The Neumann gap of a polyomino of 19 squares

· · A · · · ·
· B C D · · ·
· · E F G H I
J K L · M · ·
· · N O P · ·
· Q R S · · ·

With ∂ψ/∂n = 0 on the boundary of these 19 unit squares, the continuum −∇² has λ₁ = 0. Bound λ₂. How good are the upper bounds from its area and moments?

Bounds are rounded outwards (lower ones down, upper ones up). Widths and ratios come from the printed bounds.

Let m be the mean of ψ on a square. Over adjacent pairs, Σ(m − m′)² ≤ ∫|∇ψ|², and the variance within the squares is at most ∫|∇ψ|²/π². Adding the variances between and within them gives 1/λ₂ ≤ 1/a + 1/π², where a is the gap of the squares' graph Laplacian.

Dropping DF, OP and RS leaves a tree. Join every pair of squares by its path. By Cauchy–Schwarz, 19/a is at most the largest total length of the paths through one link.

link | smaller side | sizes | each side's summed distances to it | total length
EL | JKLNOQRS | 8, 11 | 14, 24 | 8×11 + 11×14 + 8×24 = 434
EF | FGHIMP | 6, 13 | 11, 29 | 6×13 + 13×11 + 6×29 = 395
FG | GHIMP | 5, 14 | 6, 42 | 5×14 + 14×6 + 5×42 = 364
LN | NOQRS | 5, 14 | 6, 38 | 5×14 + 14×6 + 5×38 = 344
CE | ABCD | 4, 15 | 3, 39 | 4×15 + 15×3 + 4×39 = 261
GH | HI | 2, 17 | 1, 59 | 2×17 + 17×1 + 2×59 = 169
GM | MP | 2, 17 | 1, 59 | 2×17 + 17×1 + 2×59 = 169
NO | OS | 2, 17 | 1, 55 | 2×17 + 17×1 + 2×55 = 161
NR | QR | 2, 17 | 1, 55 | 2×17 + 17×1 + 2×55 = 161
KL | JK | 2, 17 | 1, 46 | 2×17 + 17×1 + 2×46 = 143
HI | I | 1, 18 | 0, 76 | 18 + 76 = 94
MP | P | 1, 18 | 0, 76 | 18 + 76 = 94
OS | S | 1, 18 | 0, 72 | 18 + 72 = 90
QR | Q | 1, 18 | 0, 72 | 18 + 72 = 90
JK | J | 1, 18 | 0, 63 | 18 + 63 = 81
AC | A | 1, 18 | 0, 56 | 18 + 56 = 74
BC | B | 1, 18 | 0, 56 | 18 + 56 = 74
CD | D | 1, 18 | 0, 56 | 18 + 56 = 74

So a ≥ 19/434 and λ₂ ≥ 0.0435. The full Laplacian has the diagonal (1, 1, 4, 2, 3, 3, 3, 2, 1, 1, 2, 3, 2, 3, 3, 2, 1, 3, 2). With 0.168 taken off it, the pivots are 0.832, 0.832, 1.43, 1.13, 1.70, 0.406, 0.369, −0.880, 1.97, 0.832, 0.630, 2.94, 1.39, 2.18, 2.37, 0.752, 0.832, 1.08, 0.0078. Only H's is negative, so a > 0.168 and λ₂ ≥ 0.165. From above, try a bilinear ψ with these corner values:

  ·   · −16 −16   ·   ·   ·   ·
  · −14 −15 −14 −12   ·   ·   ·
  · −15 −11  −9 −10 −13 −17 −20
 11  10   3  −3  −7  −9 −17 −20
 11   9   9  11   5   2   ·   ·
  ·  23  19  15  12   7   ·   ·
  ·  23  21  18  16   ·   ·   ·

Summed from A to S, ∫|∇ψ|² = (16 + 52 + 136 + 84 + 688 + 168 + 112 + 256 + 54 + 16 + 160 + 688 + 832 + 336 + 312 + 316 + 64 + 112 + 112)/6 = 2257/3, ∫ψ² = (8380 + 6826 + 5470 + 4596 + 1228 + 1974 + 3478 + 7180 + 12348 + 3790 + 2230 + 1228 + 598 + 6720 + 4314 + 1678 + 16672 + 12046 + 8428)/36 = 27296/9 and ∫ψ = −1/2. Without its mean, ψ gives λ₂ ≤ 0.249. On triangles of diameter h, Crouzeix–Raviart elements with Liu's correction, and conforming linear ones, give these lower and upper bounds:

h | edges | lower | upper | width/upper | time
1 | 131 | 0.187 | 0.252 | 26% | 10 ms
1/2 | 490 | 0.203 | 0.230 | 12% | 20 ms
1/4 | 1892 | 0.210 | 0.221 | 5.0% | 50 ms
1/8 | 7432 | 0.2138 | 0.2178 | 1.8% | 0.4 s (also bounding λ₃ to λ₆)

From the picture's lower left corner, the centroid is (119/38, 105/38), the variances of x and y are 9577/4332 and 9409/4332, and their covariance is 73/361. So x + y, less its mean, gives λ₂ ≤ 0.418, which is 1.9 times the table's 0.2178. The disc of equal area (Szegő–Weinberger) gives 1.8412²π/19 ≤ 0.561, or 2.6 times.